Ground-state conditions that use the Hamiltonian: 4 electrons in 5 orbitals of the singlet [BH2][Al]

The singlet AlBH₂ (SMILES [BH2][Al]). Its heavy atoms lie in the xy plane. Bond lengths in Å: B–Al 2.04. We keep 4 electrons in 5 atom-centred combinations of RHF/cc-pVDZ orbitals, and freeze the other 16. They are 1 = sp(B→Al), 2 = sp(Al→B), 3 = s(Al), 4 = p(Al), 5 = pz(Al).

H = Σ h_pq E_pq + ½ Σ (pq|rs)(E_pq E_rs − δ_qr E_ps), where E_pq = a_p†a_q + b_p†b_q, and a and b annihilate up and down electrons. Our bounds are for this finite model, defined by these rounded integrals, with h_pq = h_qp, (pq|rs) = (qp|rs) = (rs|pq) and all others zero. All energies are in millihartree.
h11 = −1258, h22 = −1074, h33 = −1175, h44 = −1009, h55 = −1007, h12 = −288, h13 = −38, h14 = 23, h23 = −136, h24 = −18, h34 = 10
(11|11) = 625, (11|22) = 329, (11|33) = 222, (11|44) = 240, (11|55) = 244, (22|22) = 367, (22|33) = 299, (22|44) = 299, (22|55) = 299, (33|33) = 358, (33|44) = 310, (33|55) = 307, (44|44) = 318, (44|55) = 280, (55|55) = 315
(12|12) = 15, (13|13) = 6, (14|14) = 1, (15|15) = 1, (23|23) = 35, (24|24) = 29, (25|25) = 29, (34|34) = 64, (35|35) = 62, (45|45) = 18
(11|12) = 27, (11|13) = −31, (11|14) = −6, (11|23) = 44, (11|24) = −1, (11|34) = −8, (22|12) = 28, (22|13) = −1, (22|14) = −3, (22|23) = 38, (22|24) = 6, (22|34) = 3, (33|12) = −2, (33|13) = 14, (33|23) = −10, (33|24) = −7, (44|12) = 8, (44|13) = 3, (44|14) = −1, (44|23) = 20, (44|24) = −2, (44|34) = 2, (55|12) = 8, (55|13) = 3, (55|14) = −1, (55|23) = 20, (55|24) = −2, (55|34) = 1
(12|13) = −2, (12|14) = −1, (12|23) = 13, (12|24) = 1, (12|34) = −2, (13|23) = −9, (13|24) = −3, (13|34) = 1, (14|23) = −2, (15|25) = −1, (15|35) = −1, (23|24) = 2, (23|34) = −5, (24|34) = 22, (25|35) = 22, (35|45) = 1

We want to raise a lower bound on the energy E of the lowest singlet by using that it is an eigenstate, and not just any state. The variational 2-RDM (two-electron reduced density matrix) lower bound, or bootstrap, is a semidefinite program. Its unknowns are the one- and two-body moments (expectation values), and it minimizes ⟨H⟩ under conditions that the true state meets. The moments that it finds, the minimizer, need not be those of any state. They can be taken real, and averaged over spin rotations and the changes of orbitals' signs that leave H unchanged. They obey the sum rules ⟨N⟩ = 4, ⟨E_pq N⟩ = 4⟨E_pq⟩ and ⟨S²⟩ = 0, with ⟨b_p†a_q S₊⟩ = 0 since S₊ = Σ a_p†b_p annihilates a singlet. The usual conditions are ⟨O†O⟩ ≥ 0 for every O that removes two electrons (the P condition), adds two (Q) or moves one (G), and each splits into a singlet and a triplet block by the spin of O. We first tried the removal, attachment and spin-flip conditions below on top of P, Q and G, with thresholds just under the exact ones, but together they closed under 1% of the gap. So, to give them more to do, we start with Q and G alone. At each step we try further conditions, going on to larger ones, up to a limit, if none gains much. We shortlist them by their results, and from that list keep the cheapest that gains at least nine tenths as much as the best.

For orbital 1, say, α1 = a1†a1, β1 = b1†b1, α1′ = 1 − α1, n1 = E11, m1 = 2 − n1, q1 = n1 − 1, S1 is its spin, and z1, s1 and d1 project on zero, single and double occupation. A configuration lists the number of electrons in each orbital. The upper bound comes from a trial state, here the lowest singlet eigenvector, at −3458.154. Its main configurations, with their weights rounded down, are 11200 51.0%, 20200 34.4%, 02200 9.8%, 11020 1.2%, 11002 1.1%, 20020 0.79%. Numbers are computed in floating point unless they are called proved. Proved bounds are rounded outwards. Unproved energies and gains can be off by 1 in their last digit, as we round them so that they add up. Working uses the printed numbers, an expectation value given without working uses the unrounded moments, and a 0 may be a small number rounded.

If O takes the state into sectors whose energies are all at least E + Δ, then ⟨O†[H, O]⟩ ≥ Δ⟨O†O⟩. With O a combination of single annihilators (removal) or creators (attachment), this is a matrix condition on the two-body moments, as in the extended Koopmans theorem. For spin flips, O is a combination of the a_p†b_q, and we add the same inequality for O†, which cancels the three-body terms.

We need proved thresholds Δ. The trial state proves E ≤ −3458.153, and P, Q and G prove these bounds on the neighbouring sectors, all rounded outwards.
Removing an electron gives a doublet, at least −3170.843. So removal energies are at least −3170.843 − (−3458.153) ≥ 287.
Adding an electron gives a doublet, at least −3386.842. So attachment energies are at least −3386.842 − (−3458.153) ≥ 71.
Flipping a spin gives a triplet, at least −3389.232. So spin-flip energies are at least −3389.232 − (−3458.153) ≥ 68.

Step 1. Q and G give −3463.121, which leaves a gap of 4.967. We show a few of the moments, rounded, in units of 10⁻⁴. We mostly pick ones that differ a lot from the trial state's, or that a test below depends on.
moment | meaning | trial state | minimizer
d5 | pz(Al) doubly occupied | 206 | 75
n4n5 | electrons in p(Al) times electrons in pz(Al) | 1 | 363
q1m3 | excess electrons in sp(B→Al) times holes in s(Al) | 214 | 254
S1·S2 | spin correlation of sp(B→Al) and sp(Al→B) | −4013 | −4091
S4·S5 | spin correlation of p(Al) and pz(Al) | 0 | −317
E43² | a pair from s(Al) to p(Al) | −2993 | −3257
E53² | a pair from s(Al) to pz(Al) | −2795 | −3211
Against the trial state, the minimizer changes the terms of H that move no electrons by +3.18. Among the others, it saves most on moving a pair from s(Al) to pz(Al) (−2.58), then a pair from s(Al) to p(Al) (−1.69), then a pair from s(Al) to sp(Al→B) (−1.53).

The largest Δ at which each condition holds in the trial state is 295 for removal, 82 for attachment and 77 for spin flips, and in the minimizer 298, 84 and −36. That leaves out the eigenvectors of the right-hand side's matrix with eigenvalues under 0.0001.

At each step we search separately for broken removal, attachment and spin-flip inequalities, and reserve up to two numbered tests for them in this step, and up to one in each later step, even if other kinds of test promise more. To find the other numbered tests, we scan thousands of simple inequalities at the minimizer, and pick a few that it breaks, favouring short ones with a large estimated gain.

(1) This tests the energy of flipping a spin in pz(Al), with O = a5†b5. We write out the commutator's largest terms, with the moments as plain numbers, and add the others last.
⟨[O†, [H, O]]⟩ = ⟨48 S4·S5 − (176/3) E53E25 − (88/3) E23n5 + (8/3) E51E25 + (4/3) E21n5 + (232/3) S2·S5 + (496/3) S3·S5 + …⟩ = 48(−0.0317) − (176/3)(−0.0025) − (88/3)(0.0042) + (8/3)(−0.0228) + (4/3)(0.0427) + (232/3)(−0.0006) + (496/3)(−0.0001) + 0.01 ≈ −1.55
⟨O†O + OO†⟩ = ⟨n5 − 2 d5⟩ = 0.0418
With Δ = 68, ⟨[O†, [H, O]]⟩ − Δ⟨O†O + OO†⟩ = −1.55 − 68(0.0418) ≈ −4.39, which is impossible. The trial state gives 0.

(2) An odd number of electrons in sp(B→Al), sp(Al→B) and s(Al) leaves a net spin. With Y = q1 + q2 − m3 + 1 and T = S1 + S2 + S3, Y + 2Tz is odd, so its square is at least 1, and averaging over rotations gives 3Y² + 4T² ≥ 3.
⟨Y²⟩ = ⟨3 + 2 q1 + 2 q2 − m3 − s1 − s2 + 2 z3 + 2 q1q2 − 2 q1m3 − 2 q2m3⟩ = 30000 + 2(2566) + 2(−2580) − 1239 − 5473 − 5459 + 2(612) + 2(−4521) − 2(254) − 2(−195) = 9865
⟨T²⟩ = ⟨¾ s1 + ¾ s2 + ¾ s3 + 2 S1·S2 + 2 S1·S3 + 2 S2·S3⟩ = ¾(5473) + ¾(5459) + ¾(15) + 2(−4091) + 2(−2) + 2(−5) = 14.25
⟨3Y² + 4T² − 3⟩ = 3(9865) + 4(14.25) − 30000 = −348, which is impossible. The trial state gives 4.3.

Erdahl's T1 condition is ⟨O†O + OO†⟩ ≥ 0 for any sum O of products of three annihilators. The three-body terms cancel. Braces limit O to some orbitals. We can ask that a few orbitals have a positive reduced density matrix, with only the electron numbers and spins that the other orbitals can complete. Its higher moments are new unknowns, shared with any other condition on those orbitals.
A condition's cost is its number of Lagrange multipliers: one for an equation or inequality, and r(r + 1)/2 for each spin block with r rows, which makes 1000 for P, Q and G. Its least eigenvalue is that of its matrix at the current minimizer, in the moments' units, with a row for each distinct product of operators. Its gain is the rise in the bound when we add it and solve again. A density matrix has a row for each allowed state. Higher moments are chosen to make the least eigenvalue as large as possible, even where kept conditions share them.
condition | cost | least eigenvalue | gain
(1) alone | 1 | – | 0.013
(2) for every choice of orbitals | 10 | – | 0.035
attachment energies ≥ 71 | 15 | – | 0.000
removal energies ≥ 287 | 15 | – | 0.000
T1 on {1,2,5} | 37 | −53 | 0.060
triplet P | 55 | −38 | 0.173
density matrix of {1,2,3} | 91 | −10 | 1.551
singlet P | 120 | −677 | 3.451
spin-flip energies ≥ 68 | 325 | – | 1.061
We keep singlet P, and the gap falls to 1.516.

Step 2.
moment | meaning | trial state | minimizer
m3 | holes in s(Al) | 908 | 975
m3n4 | holes in s(Al) times electrons in p(Al) | 941 | 1031
q1m3 | excess electrons in sp(B→Al) times holes in s(Al) | 214 | 96
S1·S2 | spin correlation of sp(B→Al) and sp(Al→B) | −4013 | −4076
E23 | an electron from s(Al) to sp(Al→B) | 232 | 242

(3) This tests the amplitude for moving two electrons from sp(B→Al) and sp(Al→B) to s(Al) and p(Al) with the P operators u = a1a2 and v = a3a4.
⟨u†u⟩ = ⟨α1α2⟩ = ⟨¼ + ¼ q1 + ¼ q2 + ¼ q1q2 + ⅓ S1·S2⟩ = 2500 + ¼(2541) + ¼(−2549) + ¼(−4533) + ⅓(−4076) ≈ 6.1
⟨v†v⟩ = ⟨α3α4⟩ = ⟨½ n4 − ¼ m3n4 + ⅓ S3·S4⟩ = ½(527) − ¼(1031) + ⅓(−4) ≈ 4.4
⟨u†v⟩ = ⟨a3†a4†a2a1⟩ = ⟨⅙ E31E42 − ⅙ E41E32⟩ = ⅙(−39) − ⅙(37) ≈ −12.7
For O = u + v, ⟨O†O⟩ = 6.1 + 4.4 + 2(−12.7) = −14.9, which is impossible. The trial state gives 17.1.

T2 is like T1, but for products of a creator followed by two annihilators.
(4) This tests the amplitude for moving two electrons from s(Al) to sp(B→Al) and sp(Al→B) with the T2 operators u = b3†a1a2, v = b3†a1a3 and w = b1†a1a3, writing (u,v) for ⟨u†v + vu†⟩.
(u,u) = ⟨α1α2β3′ + α1′α2′β3⟩ = ⟨¼ − ¼ q1 − ¼ q2 + ¼ q1q2 + ¼ q1m3 + ¼ q2m3 + ⅓ S1·S2 + ⅓ S1·S3 + ⅓ S2·S3⟩ = 2500 − ¼(2541) − ¼(−2549) + ¼(−4533) + ¼(96) + ¼(−115) + ⅓(−4076) + ⅓(−5) + ⅓(−9) ≈ 0.7
(v,v) = ⟨α1α3β3′ + α1′α3′β3⟩ = ⟨½ m3 − z3 + ⅔ S1·S3⟩ = ½(975) − 472 + ⅔(−5) ≈ 12.2
(w,w) = ⟨α1β1′α3 + α1′β1α3′⟩ = ⟨½ s1 + ⅔ S1·S3⟩ = ½(5464) + ⅔(−5) ≈ 2729
(u,v) = ⟨−a2†a3 + a2†a3α1 + a2†a3β3′⟩ = ⟨−⅓ E23 + ½ E23m3 + ⅙ E23q1 − ⅙ E13E21⟩ = −⅓(242) + ½(−8) + ⅙(19) − ⅙(−354) = −22.5
(u,w) = ⟨−a2†b1†b3a3⟩ = ⟨−½ E13E23⟩ = −½(413) = −206.5
(v,w) = ⟨−b1†b3α1 + b1†b3α3′⟩ = ⟨−½ E13n1 + ½ E13m3⟩ = −½(15) + ½(52) = 18.5
For O = 15u + 9v + w, (O,O) = 225(0.7) + 81(12.2) + 2729 + 270(−22.5) + 30(−206.5) + 18(18.5) ≈ −8062, which is impossible. The trial state gives 547.

T2′ extends T2 by letting each of its two squares add its own single annihilators, on any of the same orbitals, to O. Three sets in braces give the orbitals for each of O's three factors. The stability condition is ⟨[O†, [H, O]]⟩ ≥ 0 for every combination O of the E_pq, which keeps N and S and so can't lower the energy.
To search for good orbitals for a type of condition, we estimate the gains of many choices, solve with up to three of the most promising, and list the best. Other candidates may just take the orbitals of a numbered test. In all we solve with 13 conditions, and list 10.
condition | cost | least eigenvalue | gain
(4) alone | 1 | – | 0.489
removal energies ≥ 287 | 15 | – | 0.000
attachment energies ≥ 71 | 15 | – | 0.000
T1 on {1,3}{1,3}{2,3} | 22 | −11 | 0.246
(3) for every choice of orbitals | 30 | – | 0.009
triplet P | 55 | −15 | 0.036
T2′ on {1,2} | 81 | −0.79 | 0.004
density matrix of {1,2,3} | 91 | −4.1 | 1.300
spin-flip energies ≥ 68 | 325 | – | 0.000
stability condition | 325 | – | 0.000
The last addition has cut the gain of spin-flip energies ≥ 68 from 1.061 to 0.000. We keep the density matrix of {1,2,3}, and the gap falls to 0.216.

Step 3. The unit is now 10⁻⁵.
moment | meaning | trial state | minimizer
m3n4 | holes in s(Al) times electrons in p(Al) | 9413 | 9729
n4n5 | electrons in p(Al) times electrons in pz(Al) | 7 | 175
S1·S4 | spin correlation of sp(B→Al) and p(Al) | −34 | −67
E13 | an electron from s(Al) to sp(B→Al) | −1359 | −1200
E42 | an electron from sp(Al→B) to p(Al) | 1549 | 2150

(5) This tests the amplitude for moving an electron from sp(Al→B) to p(Al) with the P operators u = a3a4, v = a1a2 and w = a2a3.
⟨u†u⟩ = ⟨α3α4⟩ = ⟨½ n4 − ¼ m3n4 + ⅓ S3·S4⟩ = 25
⟨v†v⟩ = ⟨α1α2⟩ = ⟨¼ + ¼ q1 + ¼ q2 + ¼ q1q2 + ⅓ S1·S2⟩ = 134
⟨w†w⟩ = ⟨α2α3⟩ = ⟨½ + ½ q2 − ¼ m3 − ¼ q2m3 + ⅓ S2·S3⟩ = 35390
⟨u†v⟩ = ⟨a3†a4†a2a1⟩ = ⟨⅙ E31E42 − ⅙ E41E32⟩ = 60
⟨u†w⟩ = ⟨−a4†a2 + a4†a2α3′⟩ = ⟨−½ E42 + ⅙ E42m3 + ⅙ E43E32⟩ = −1077
⟨v†w⟩ = ⟨−a1†a3α2⟩ = ⟨−⅙ E13 − ⅙ E13q2 + ⅙ E23E12⟩ = 649
For O = 20u − 9v + w, ⟨O†O⟩ = 400(25) + 81(134) + 35390 − 360(60) + 40(−1077) − 18(649) = −20118, which is impossible. The trial state gives 16259. Mixing in 20118/36377 ≈ 55% of the trial state would repair it, so alone it can close at most that much of the gap.

Doublet or quartet limits O to that spin.
We solve with 18 conditions, and list 10.
condition | cost | least eigenvalue | gain
(5) alone | 1 | – | 0.010
attachment energies ≥ 71 | 15 | – | 0.000
removal energies ≥ 287 | 15 | – | 0.000
T1 on {5}{1,3}{2,4} | 46 | −49 | 0.014
triplet P | 55 | −52 | 0.017
T2′ on {2,5} | 81 | −3.1 | 0.001
density matrix of {2,3,4} | 91 | −7.7 | 0.031
quartet T2 on {2,3,4}†{1,3,4}{2,3,4} | 171 | −102 | 0.103
T1 on {1,2,3,4} | 220 | −84 | 0.021
spin-flip energies ≥ 68 | 325 | – | 0.001
We keep quartet T2 on {2,3,4}†{1,3,4}{2,3,4}, and the gap falls to 0.113.

Step 4.
moment | meaning | trial state | minimizer
d5 | pz(Al) doubly occupied | 2058 | 2070
n4n5 | electrons in p(Al) times electrons in pz(Al) | 7 | 106
S1·S5 | spin correlation of sp(B→Al) and pz(Al) | 0 | −21
E23 | an electron from s(Al) to sp(Al→B) | 2320 | 2403
E43² | a pair from s(Al) to p(Al) | −29930 | −30128
Against the trial state, the minimizer changes the terms of H that move no electrons by +0.078. Among the others, it saves most on moving a pair from s(Al) to p(Al) (−0.127), then an electron from s(Al) to sp(Al→B) (−0.118), then an electron from s(Al) to sp(B→Al) (−0.118).

(6) This tests the amplitude for moving an electron from sp(B→Al) to p(Al) with the T2 operators u = b5†a1a5, v = b2†a1a2, w = b5†a3a5 and x = b5†a4a5.
(u,u) = ⟨α1α5β5′ + α1′α5′β5⟩ = ⟨½ n5 − d5 + ⅔ S1·S5⟩ = ½(4178) − 2070 + ⅔(−21) = 5
(v,v) = ⟨α1α2β2′ + α1′α2′β2⟩ = ⟨½ s2 + ⅔ S1·S2⟩ = ½(53567) + ⅔(−40170) = 3.5
(w,w) = ⟨α3α5β5′ + α3′α5′β5⟩ = ⟨½ n5 − d5 + ⅔ S3·S5⟩ = ½(4178) − 2070 + ⅔(−3) = 17
(x,x) = ⟨α4α5β5′ + α4′α5′β5⟩ = ⟨½ n5 − d5 + ⅔ S4·S5⟩ = ½(4178) − 2070 + ⅔(−4) ≈ 16.3
(u,v) = ⟨−a2†b5†b2a5⟩ = ⟨⅔ S2·S5⟩ = ⅔(−1) ≈ −0.7
(u,w) = ⟨a1†a3α5 − a1†a3β5⟩ = ⟨−⅙ E13n5 − ⅓ E53E15⟩ = −⅙(−54) − ⅓(0) = 9
(u,x) = ⟨a4†a1α5 − a4†a1β5⟩ = ⟨−⅙ E41n5 − ⅓ E51E45⟩ = −⅙(52) − ⅓(−59) = 11
(v,w) = 0
(v,x) = 0
(w,x) = ⟨a4†a3α5 − a4†a3β5⟩ = ⟨−⅙ E43n5 − ⅓ E53E45⟩ = −⅙(4) − ⅓(8) ≈ −3.3
For O = 2u + v − w − x, (O,O) = 4(5) + 3.5 + 17 + 16.3 + 4(−0.7) − 4(9) − 4(11) − 2(0) − 2(0) + 2(−3.3) ≈ −33, which is impossible. The trial state gives 0.5.

We solve with 20 conditions, and list 12. From a long list like this one we also drop some at random, but never the best of all.
condition | cost | least eigenvalue | gain
(6) alone | 1 | – | 0.001
attachment energies ≥ 71 | 15 | – | 0.000
removal energies ≥ 287 | 15 | – | 0.000
triplet P | 55 | −4.9 | 0.000
T2′ on {1,2} | 81 | 2.2 | 0.000
T1 on {1,2,3}{1,2,3}{2,3,4} | 163 | −4.6 | 0.000
T1 on {1,2,3,4} | 220 | −5.0 | 0.000
density matrices of {1,2,5}, {1,4,5} and {2,4,5} | 273 | −2.2 | 0.013
spin-flip energies ≥ 68 | 325 | – | 0.012
T2 on {4,5}†{2,4,5}{1,2,4,5} | 543 | −24 | 0.010
all of T1 | 875 | −42 | 0.042
T2 on {4,5}†{1,3,4,5}{1,2,3,4,5} | 1386 | −27 | 0.015
The last addition has raised the gain of spin-flip energies ≥ 68 from 0.001 to 0.012. We keep all of T1, and the gap falls to 0.071.

Step 5.
moment | meaning | trial state | minimizer
d5 | pz(Al) doubly occupied | 2058 | 2073
q1m3 | excess electrons in sp(B→Al) times holes in s(Al) | 2136 | 2004
q1n5 | excess electrons in sp(B→Al) times electrons in pz(Al) | 887 | 777
E41 | an electron from sp(B→Al) to p(Al) | 1920 | 1763
E53E15 | electrons from s(Al) to pz(Al) and from pz(Al) to sp(B→Al) | 30 | 9

(7) This tests the amplitude for moving an electron from s(Al) to sp(B→Al) with the T2 operators u = b5†a1a5, v = b4†a1a4, w = b5†a2a5 and x = b5†a3a5.
(u,u) = ⟨α1α5β5′ + α1′α5′β5⟩ = ⟨½ n5 − d5 + ⅔ S1·S5⟩ = 2
(v,v) = ⟨α1α4β4′ + α1′α4′β4⟩ = ⟨½ n4 − d4 + ⅔ S1·S4⟩ = 6
(w,w) = ⟨α2α5β5′ + α2′α5′β5⟩ = ⟨½ n5 − d5 + ⅔ S2·S5⟩ = 6
(x,x) = ⟨α3α5β5′ + α3′α5′β5⟩ = ⟨½ n5 − d5 + ⅔ S3·S5⟩ = 4
(u,v) = ⟨−a4†b5†b4a5⟩ = ⟨⅔ S4·S5⟩ = −1
(u,w) = ⟨a2†a1α5 − a2†a1β5⟩ = ⟨−⅙ E21n5 − ⅓ E51E25⟩ = −4
(u,x) = ⟨a1†a3α5 − a1†a3β5⟩ = ⟨−⅙ E13n5 − ⅓ E53E15⟩ = 5
(v,w) = 0
(v,x) = 0
(w,x) = ⟨a2†a3α5 − a2†a3β5⟩ = ⟨−⅙ E23n5 − ⅓ E53E25⟩ = 1
For O = 2u + v + w − x, (O,O) = 4(2) + 6 + 6 + 4 + 4(−1) + 4(−4) − 4(5) + 2(0) − 2(0) − 2(1) = −18, which is impossible. The trial state gives 3.

We solve with 13 conditions, and list 11.
condition | cost | least eigenvalue | gain
(7) alone | 1 | – | 0.003
removal energies ≥ 287 | 15 | – | 0.000
attachment energies ≥ 71 | 15 | – | 0.000
triplet P | 55 | 5.6 | 0.000
spin-flip energies ≥ 68 | 325 | – | 0.007
density matrices of {1,2,5}, {1,3,5}, {1,4,5} and {2,4,5} | 364 | −0.59 | 0.007
T2 on {4,5}†{4,5}{1,2,3} | 378 | −3.7 | 0.003
T2′ on {1,3,5} | 606 | −3.0 | 0.001
quartet T2 on {1,2,3,5}†{1,3,4,5}{2,3,4,5} | 820 | −7.6 | 0.011
T2 on {4,5}†{1,3,4,5}{1,2,3,4,5} | 1386 | −6.7 | 0.006
T2′ on {1,2,3}†{1,3,4,5}{1,2,3,4,5} | 3868 | −34 | 0.058
We keep T2′ on {1,2,3}†{1,3,4,5}{1,2,3,4,5}, and the gap falls to 0.013.

How much does the threshold matter? The least spin-flip energy, from the sectors' lowest eigenvalues, is 76.0. We impose the spin-flip condition with several thresholds, valid or not.
Δ | bound at the start | with our other additions
18 | −3462.100 | −3458.167
68 | −3462.060 | −3458.167
82 | −3461.897 | −3457.903
97 | −3444.173 | −3425.279
177 | over 100 above the trial state | over 100 above the trial state
From Δ = 82 on, a result lies above the trial state's −3458.154. So a threshold that is only guessed can give a false bound.

Our five additions cost 5125. Leaving out each addition in turn would lose 0.046, 0.001, 0.004, 0.000 and 0.058. So all of T1 could now be dropped. For comparison, P, Q and G leave 1.480 alone, or 0.001 with all of T2′.

For the conditions that we kept, the Lagrange multipliers write H as a constant plus terms with nonnegative expectation values (a sum-of-squares certificate, too long to print). Rounding them and the trial state, checking in exact arithmetic and rounding the result outwards proves −3458.168 ≤ E ≤ −3458.153.
Evaluating the certificate in the trial state shows where the remaining gap is, rounded so as to add up: 0.002 in Q, 0.003 in G, 0.003 in singlet P, 0.001 in all of T1 and 0.004 in T2′ on {1,2,3}†{1,3,4,5}{1,2,3,4,5}. The other conditions have under 0.001 each.